BHe⁶⁺ at a bond length of 0.2: bounding the mean inverse distance from the nucleus of charge 2 from both sides by a moment bootstrap

An electron moves around two fixed nuclei on the z axis: A, of charge 5, at z = −0.1, and B, of charge 2, at z = 0.1. The boron nucleus is A, not B. The electron's distances are a from A and b from B. E is the ground-state energy. In atomic units, without the constant Coulomb energy between A and B,
  H = −∇²/2 + V, with V = −5/a − 2/b.
Take it as known from a trial state that E ≤ −20.612. The trial state's other means are not bounds, however. The task is to bound the mean inverse distance from the nucleus of charge 2 in the exact state, without a basis set.

The configurations are |a − b| ≤ 0.2 ≤ a + b. Let c = (a² + b² − 0.04)/(2ab), the cosine of the angle between the directions to A and B. The lowest state is unique and has no nodes, so it is a function of a and b. With Δ = ∇²,
  |∇a|² = 1, |∇b|² = 1, ∇a·∇b = c, Δa = 2/a, Δb = 2/b.
The quantity to bound is the mean of O = 1/b. In the trial state, which comes from a large variational calculation, this mean is about 4.48 (computed).

Let ψ be the lowest state, ⟨X⟩ the mean of X with weight |ψ|², and g = ∇ ln ψ. For any function f, ⟨f(H − E)⟩ = 0, which after integrating by parts reads
  ⟨f|g|²/2 + f(V − E) − Δf/4⟩ = 0.
For any vector field Y, integrating by parts gives
  ⟨Y·g + div Y/2⟩ = 0,
where div(h∇v) = ∇h·∇v + hΔv. Here Y and ∇f must stay bounded near the charges, have no jumps, and grow at most like a power, so that no boundary term is left. The bootstrap keeps a few of these identities, forgets that they come from a wave function, and allows any probability distribution of the configuration and of g that satisfies them. The bound is the most extreme mean of any allowed distribution. An identity that this distribution already satisfies can't improve it alone. One that it violates may not either, if other distributions tie with it. To prove a bound, add the identities with multipliers, so that f and Y become sums. Completing the square in g gives
  ⟨f(V − E) − Δf/4 + div Y/2 − |Y|²/(2f)⟩ ≤ 0, provided that f ≥ 0.
As f ≥ 0, this stays true with E raised to −20.612. Call the function in these brackets U. Then if O + U ≥ C everywhere, ⟨O⟩ ≥ C, and if O − U ≤ C everywhere, ⟨O⟩ ≤ C. “Proved” means that this was verified rigorously for all configurations by Bernstein subdivision. Proved bounds are rounded outwards. Limits are for ε → 0⁺, and a vanishing probability can still add to a mean that is large there. The distributions are rounded, so they meet even the kept identities only to within about 3% of their terms.

Each round scans a list of 27 simple identities (26 for the upper bound) for single additions, taking each f with its matching Y. It also looks for groups, by adding all the identities up to some degree and, if they gain, dropping the least useful in turn. It sets aside additions that gain too little, are numerically doubtful, or would bring more than 6 new identities or 14 in all. Of the rest it keeps the one with the largest estimate of ln(old gap/new gap)/(n + 1), even if another has a better bound. Here n is the number of identities added, and the gap is to the trial state's mean of O. Any other additions shown are picked afterwards, and only if their bounds are worse and don't nearly tie. The tests on the distributions also come afterwards, and play no part in the choice.

First the lower bound. Start with (1), (2) and (3):
  (1) f = 1: ⟨|g|²⟩/2 − 5⟨1/a⟩ − 2⟨1/b⟩ − E = 0.
  (2) Y = ∇a: ⟨∇a·g⟩ + ⟨1/a⟩ = 0.
  (3) Y = ∇b: ⟨∇b·g⟩ + ⟨1/b⟩ = 0.
With f = 0.5 and Y = 2.5∇a, ⟨O⟩ ≥ 4.05 is proved.
The allowed distribution with the smallest ⟨O⟩ is about this one (computed), which no wave function has:
  probability 0.78 at a = 0.29, b = 0.31 (on the side of A), with g = −5∇a
  probability 0.22 at a = 0.5, b = 0.6 (on the side of A), with g = −5∇a
  probability 1.9ε at a = ε, b = 0.2 + ε (at A), with g = −5∇a
  probability 1.1ε at a = 0.2 + ε, b = ε (at B), with g = −5∇a

Round 1. Some of the candidate identities, tested on this distribution with E = −20.612:
  (4) f = b: ⟨b|g|²⟩/2 − ⟨1/b⟩/2 − 2 − 5⟨b/a⟩ − E⟨b⟩ = 0.
    Here the left side is 4.67 − 1.99 − 2.00 − 7.39 + 7.70 ≈ 0.99.
  (5) Y = b∇a: ⟨b∇a·g⟩ + ⟨b/a⟩ + ⟨c⟩/2 = 0.
    Here the left side is −1.87 + 1.48 + 0.41 ≈ 0.02.
  (6) Y = b∇b: ⟨b∇b·g⟩ + 3/2 = 0.
    Here the left side is −1.57 + 1.50 ≈ −0.07.
  (7) f = a: ⟨a|g|²⟩/2 − ⟨1/a⟩/2 − 5 − 2⟨a/b⟩ − E⟨a⟩ = 0.
    Here the left side is 4.20 − 2.51 − 5.00 − 2.27 + 6.93 ≈ 1.35.
  (8) Y = a∇a: ⟨a∇a·g⟩ + 3/2 = 0.
    Here the left side is −1.68 + 1.50 ≈ −0.18.
  (9) f = ab: ⟨ab|g|²⟩/2 − ⟨a/b⟩/2 − ⟨b/a⟩/2 − 2⟨a⟩ − 5⟨b⟩ − ⟨c⟩/2 − E⟨ab⟩ = 0.
    Here the left side is 1.70 − 0.57 − 0.74 − 0.67 − 1.87 − 0.41 + 2.81 ≈ 0.25.
  (10) Y = ab∇a: ⟨ab∇a·g⟩ + 3⟨b⟩/2 + ⟨ac⟩/2 = 0.
    Here the left side is −0.681 + 0.561 + 0.140 ≈ 0.020.
  (11) Y = ab∇b: ⟨ab∇b·g⟩ + 3⟨a⟩/2 + ⟨bc⟩/2 = 0.
    Here the left side is −0.587 + 0.504 + 0.157 ≈ 0.074.
  (12) f = b²: ⟨b²|g|²⟩/2 − 3/2 − 5⟨b²/a⟩ − 2⟨b⟩ − E⟨b²⟩ = 0.
    Here the left side is 1.93 − 1.50 − 2.46 − 0.75 + 3.18 ≈ 0.40.
  (13) Y = b²∇a: ⟨b²∇a·g⟩ + ⟨b²/a⟩ + ⟨bc⟩ = 0.
    Here the left side is −0.771 + 0.493 + 0.314 ≈ 0.036.
  (14) Y = b²∇b: ⟨b²∇b·g⟩ + 2⟨b⟩ = 0.
    Here the left side is −0.668 + 0.748 ≈ 0.080.
  (15) Y = a∇b: ⟨a∇b·g⟩ + ⟨a/b⟩ + ⟨c⟩/2 = 0.
    Here the left side is −1.40 + 1.13 + 0.41 ≈ 0.14.
Adding identities to those kept so far would give (computed):
  (4), (5), (6), (7) and (8): ⟨O⟩ ≥ 4.38
  (9), (10) and (11): no gain (meaning under about 1% of what is left to gain)
  (4), (5) and (6): ⟨O⟩ ≥ 4.22
  (12), (13) and (14): no gain
  (7), (8) and (15): ⟨O⟩ ≥ 4.09
Keep (4), (5), (6), (7) and (8). Leaving one of them out would give, for example (computed):
  (4), (5), (6) and (7) alone: ⟨O⟩ ≥ 4.33
  (4), (5), (6) and (8) alone: ⟨O⟩ ≥ 4.35
With f = 0.5896 − 0.19a + 1.187b and Y = (2.62 − 1.4a + 7.1b)∇a + (0.85 + 0.7b)∇b, ⟨O⟩ ≥ 4.376 is proved.
The allowed distribution with the smallest ⟨O⟩ is about this one (computed), which no wave function has:
  probability 0.429 at a = 0.281, b = 0.204 (on the side of B), with g = −4.72∇a − 1.3∇b
  probability 0.23 at a = 0.2, b = 0.4 (on the axis, on the side of A), with g = −5.05∇a − 1.1∇b
  probability 0.15 at a = 0.246, b = 0.191 (on the side of B), with g = −4.72∇a − 1.3∇b
  probability 0.11 at a = 0.17, b = 0.37 (on the axis, on the side of A), with g = −5.03∇a − 1.1∇b
  probability 0.081 at a = 0.07, b = 0.13 (between A and B, on the side of A), with g = −4.72∇a − 1.3∇b
  probability 0.49ε at a = ε, b = 0.2 + ε (at A), with g = −4.89∇a − 1.2∇b
  probability 0.032ε at a = 1/ε, b = 1/ε + 0.2 (far away, on the axis, on the side of A), with g = −5.72∇a − 0.7∇b

Round 2. Some of the candidate identities, tested on this distribution with E = −20.612:
  (16) f = ab²: ⟨ab²|g|²⟩/2 − 3⟨a⟩/2 − ⟨b²/a⟩/2 − 2⟨ab⟩ − 5⟨b²⟩ − ⟨bc⟩ − E⟨ab²⟩ = 0.
    Here the left side tends to +∞.
  (17) Y = ab²∇a: ⟨ab²∇a·g⟩ + 3⟨b²⟩/2 + ⟨abc⟩ = 0.
    Here the left side tends to −∞.
  (18) Y = ab²∇b: ⟨ab²∇b·g⟩ + 2⟨ab⟩ + ⟨b²c⟩/2 = 0.
    Here the left side tends to −∞.
  (19) f = a²: ⟨a²|g|²⟩/2 − 3/2 − 2⟨a²/b⟩ − 5⟨a⟩ − E⟨a²⟩ = 0.
    Here the left side tends to +∞.
  (20) Y = a²∇a: ⟨a²∇a·g⟩ + 2⟨a⟩ = 0.
    Here the left side tends to −∞.
  (21) Y = a²∇b: ⟨a²∇b·g⟩ + ⟨a²/b⟩ + ⟨ac⟩ = 0.
    Here the left side tends to −∞.
  (9) as above.
    Here the left side tends to +∞.
  (10) as above.
    Here the left side tends to −∞.
  (11) as above.
    Here the left side tends to −∞.
  (12) as above.
    Here the left side tends to +∞.
  (13) as above.
    Here the left side tends to −∞.
  (14) as above.
    Here the left side tends to −∞.
  (15) as above.
    Here the left side is −1.29 + 0.99 + 0.33 ≈ 0.03.
Adding identities to those kept so far would give (computed):
  (16), (17) and (18): ⟨O⟩ ≥ 4.394
  (19), (20) and (21): ⟨O⟩ ≥ 4.383
  (9), (10) and (11): ⟨O⟩ ≥ 4.384
  (12), (13) and (14): ⟨O⟩ ≥ 4.443
  (15): ⟨O⟩ ≥ 4.383
Keep (12), (13) and (14). Leaving one of them out would give, for example (computed):
  (12) and (13) alone: ⟨O⟩ ≥ 4.425
  (12) and (14) alone: ⟨O⟩ ≥ 4.393
With f = 0.5155 − 0.06a + 1.0394b + 0.39b² and Y = (2.446 − 0.7a + 5.3b + 4b²)∇a + (0.554 + 2.04b − 1.5b²)∇b, ⟨O⟩ ≥ 4.441 is proved.
The allowed distribution with the smallest ⟨O⟩ is about this one (computed), which no wave function has:
  probability 0.488 at a = 0.32, b = 0.39 (on the side of A), with g = −5.1∇a − 1.2∇b
  probability 0.38 at a = 0.182, b = 0.137 (on the side of B), with g = −4.77∇a − 1.2∇b
  probability 0.091 at a = 0.044, b = 0.244 (on the axis, on the side of A), with g = −5∇a − 1.2∇b
  probability 0.041 at a = 0.64, b = 0.7 (on the side of A), with g = −5.49∇a − 0.89∇b

Round 3. Some of the candidate identities, tested on this distribution with E = −20.612:
  (10) as above.
    Here the left side is −0.544 + 0.440 + 0.090 ≈ −0.014.
  (9) as above.
    Here the left side is 1.67 − 0.48 − 0.72 − 0.51 − 1.47 − 0.32 + 1.85 ≈ 0.02.
  (11) as above.
    Here the left side is −0.481 + 0.383 + 0.113 ≈ 0.015.
  (15) as above.
    Here the left side is −1.22 + 0.96 + 0.32 ≈ 0.06.
  (19) as above.
    Here the left side is 1.46 − 1.50 − 0.49 − 1.28 + 1.64 ≈ −0.17.
  (20) as above.
    Here the left side is −0.478 + 0.511 ≈ 0.033.
  (21) as above.
    Here the left side is −0.413 + 0.245 + 0.180 ≈ 0.012.
Adding identities to those kept so far would give (computed):
  (10): ⟨O⟩ ≥ 4.447
  (9), (10) and (11): ⟨O⟩ ≥ 4.455
  (15): ⟨O⟩ ≥ 4.449
  (19), (20) and (21): ⟨O⟩ ≥ 4.449
Keep (9), (10) and (11). Leaving one of them out would give, for example (computed):
  (9) and (11) alone: ⟨O⟩ ≥ 4.454
With f = 0.61755 − 0.11a + 1.178b − 0.27ab + 0.44b² and Y = (2.856 − a + 6.3b − 2ab + 4b²)∇a + (0.7735 + 1.9b + 0.2ab − 1.3b²)∇b, ⟨O⟩ ≥ 4.453 is proved.

Now the upper bound. Start with (1), (2) and (3).
With f = 0.35 and Y = 1.75∇a + 1.7∇b, ⟨O⟩ ≤ 9.8 is proved.
The allowed distribution with the largest ⟨O⟩ is about this one (computed), which no wave function has:
  probability 1 at a = 0.5, b = 0.7 (on the axis, on the side of A), with g = −5∇a − 4.86∇b
  probability 8.4ε at a = 0.2 + ε, b = ε (at B), with g = −5∇a − 4.86∇b
  probability 7.8ε at a = ε, b = 0.2 + ε (at A), with g = −5∇a − 4.86∇b

Round 1. Some of the candidate identities, tested on this distribution with E = −20.612:
  (4) as above.
    Here the left side is 34.0 − 4.9 − 2.0 − 14.8 + 14.4 ≈ 26.7.
  (5) as above.
    Here the left side is −6.90 + 2.96 + 0.50 ≈ −3.44.
  (6) as above.
    Here the left side is −6.90 + 1.50 ≈ −5.40.
  (7) as above.
    Here the left side is 24.3 − 4.9 − 5.0 − 4.8 + 10.3 ≈ 19.9.
  (8) as above.
    Here the left side is −4.93 + 1.50 ≈ −3.43.
  (15) as above.
    Here the left side is −4.93 + 2.39 + 0.50 ≈ −2.04.
Adding identities to those kept so far would give (computed):
  (7), (8) and (15): ⟨O⟩ ≤ 7.2
  (4), (5), (6) and (8): ⟨O⟩ ≤ 5.5
Keep (4), (5), (6) and (8). Leaving one of them out would give, for example (computed):
  (4), (5) and (6) alone: ⟨O⟩ ≤ 7.1
  (4), (5) and (8) alone: ⟨O⟩ ≤ 7.6
With f = 0.578 + 0.0009b and Y = (1.7 − 2a + 6b)∇a + (2.4 − 4b)∇b, ⟨O⟩ ≤ 5.47 is proved.
The allowed distribution with the largest ⟨O⟩ is about this one (computed), which no wave function has:
  probability 0.773 at a = 0.146, b = 0.233 (on the side of A), with g = −4.85∇a − 2.54∇b
  probability 0.2 at a = 0.296, b = 0.096 (on the axis, on the side of B), with g = −2.91∇a − 3.49∇b
  probability 0.024 at a = 2.3, b = 2.5 (on the axis, on the side of A), with g = −20.9∇a + 13.1∇b
  probability 0.003 at a = 0.01, b = 0.19 (between A and B, on the side of A), with g = −4.88∇a − 2.84∇b
  probability 0.0029ε at a = 1/ε + 0.2, b = 1/ε (far away, on the axis, on the side of B), with g = −4440∇a + 4440∇b

Round 2. Some of the candidate identities, tested on this distribution with E = −20.612:
  (12) as above.
    Here the left side tends to +∞.
  (13) as above.
    Here the left side is −1.44 + 0.37 + 0.18 ≈ −0.89.
  (14) as above.
    Here the left side is −1.39 + 0.53 ≈ −0.86.
  (15) as above.
    Here the left side is −1.38 + 1.12 + 0.31 ≈ 0.05.
Adding identities to those kept so far would give (computed):
  (12), (13) and (14): ⟨O⟩ ≤ 5.13
  (15): ⟨O⟩ ≤ 5.41
Keep (12), (13) and (14). Leaving one of them out would give, for example (computed):
  (12) and (13) alone: ⟨O⟩ ≤ 5.21
  (12) and (14) alone: ⟨O⟩ ≤ 5.18
With f = 0.755 − 1.2b + 0.6b² and Y = (2.2 − 2a + 3.5b − 4b²)∇a + (2.24 − 7b + 5b²)∇b, ⟨O⟩ ≤ 5.16 is proved.
The allowed distribution with the largest ⟨O⟩ is about this one (computed), which no wave function has:
  probability 0.412 at a = 0.263, b = 0.408 (on the side of A), with g = −6.67∇a − 0.59∇b
  probability 0.27 at a = 0.307, b = 0.107 (on the axis, on the side of B), with g = −3.02∇a − 2.44∇b
  probability 0.23 at a = 0.185, b = 0.21 (on the side of A), with g = −4.51∇a − 1.87∇b
  probability 0.088 at a = 0.0375, b = 0.1625 (between A and B, on the side of A), with g = −4.49∇a − 2.14∇b

Round 3. Some of the candidate identities, tested on this distribution with E = −20.612:
  (11) as above.
    Here the left side is −0.379 + 0.356 + 0.096 ≈ 0.073.
  (15) as above.
    Here the left side is −1.34 + 1.26 + 0.34 ≈ 0.26.
Adding identities to those kept so far would give (computed):
  (11): ⟨O⟩ ≤ 4.89
  (15): ⟨O⟩ ≤ 4.82
Keep (15). With f = 0.6825 − 1.4b + 0.8b² and Y = (2.52 − 2a − 0.7b − 3b²)∇a + (1.33 + 2.2a − 5.5b + 5b²)∇b, ⟨O⟩ ≤ 4.83 is proved.
The allowed distribution with the largest ⟨O⟩ is about this one (computed), which no wave function has:
  probability 0.422 at a = 0.104, b = 0.194 (on the side of A), with g = −4.68∇a − 1.54∇b
  probability 0.34 at a = 0.283, b = 0.433 (on the side of A), with g = −4.81∇a − 2.25∇b
  probability 0.14 at a = 0.288, b = 0.088 (on the axis, on the side of B), with g = −3.29∇a − 2.68∇b
  probability 0.098 at a = 0.57, b = 0.37 (on the axis, on the side of B), with g = −2.59∇a − 4.5∇b

Round 4. Some of the candidate identities, tested on this distribution with E = −20.612:
  (11) as above.
    Here the left side is −0.469 + 0.354 + 0.101 ≈ −0.014.
  (9) as above.
    Here the left side is 1.71 − 0.53 − 0.71 − 0.47 − 1.39 − 0.32 + 1.53 ≈ −0.18.
  (10) as above.
    Here the left side is −0.498 + 0.417 + 0.097 ≈ 0.016.
  (7) as above.
    Here the left side is 5.05 − 2.96 − 5.00 − 2.12 + 4.87 ≈ −0.16.
Adding identities to those kept so far would give (computed):
  (11): no gain
  (9), (10) and (11): ⟨O⟩ ≤ 4.64
  (7): ⟨O⟩ ≤ 4.77
Keep (9), (10) and (11). Leaving one of them out would give, for example (computed):
  (9) and (10) alone: ⟨O⟩ ≤ 4.76
  (9) and (11) alone: ⟨O⟩ ≤ 4.72
With f = 0.8804 − 1.61b + 0.34ab + 0.5b² and Y = (3.745 − 4.2a − 3.4b + 10ab − 2b²)∇a + (1.1 + 4.6a − 4.04b − 10ab + 4.3b²)∇b, ⟨O⟩ ≤ 4.649 is proved.

Together, 4.453 ≤ ⟨O⟩ ≤ 4.649.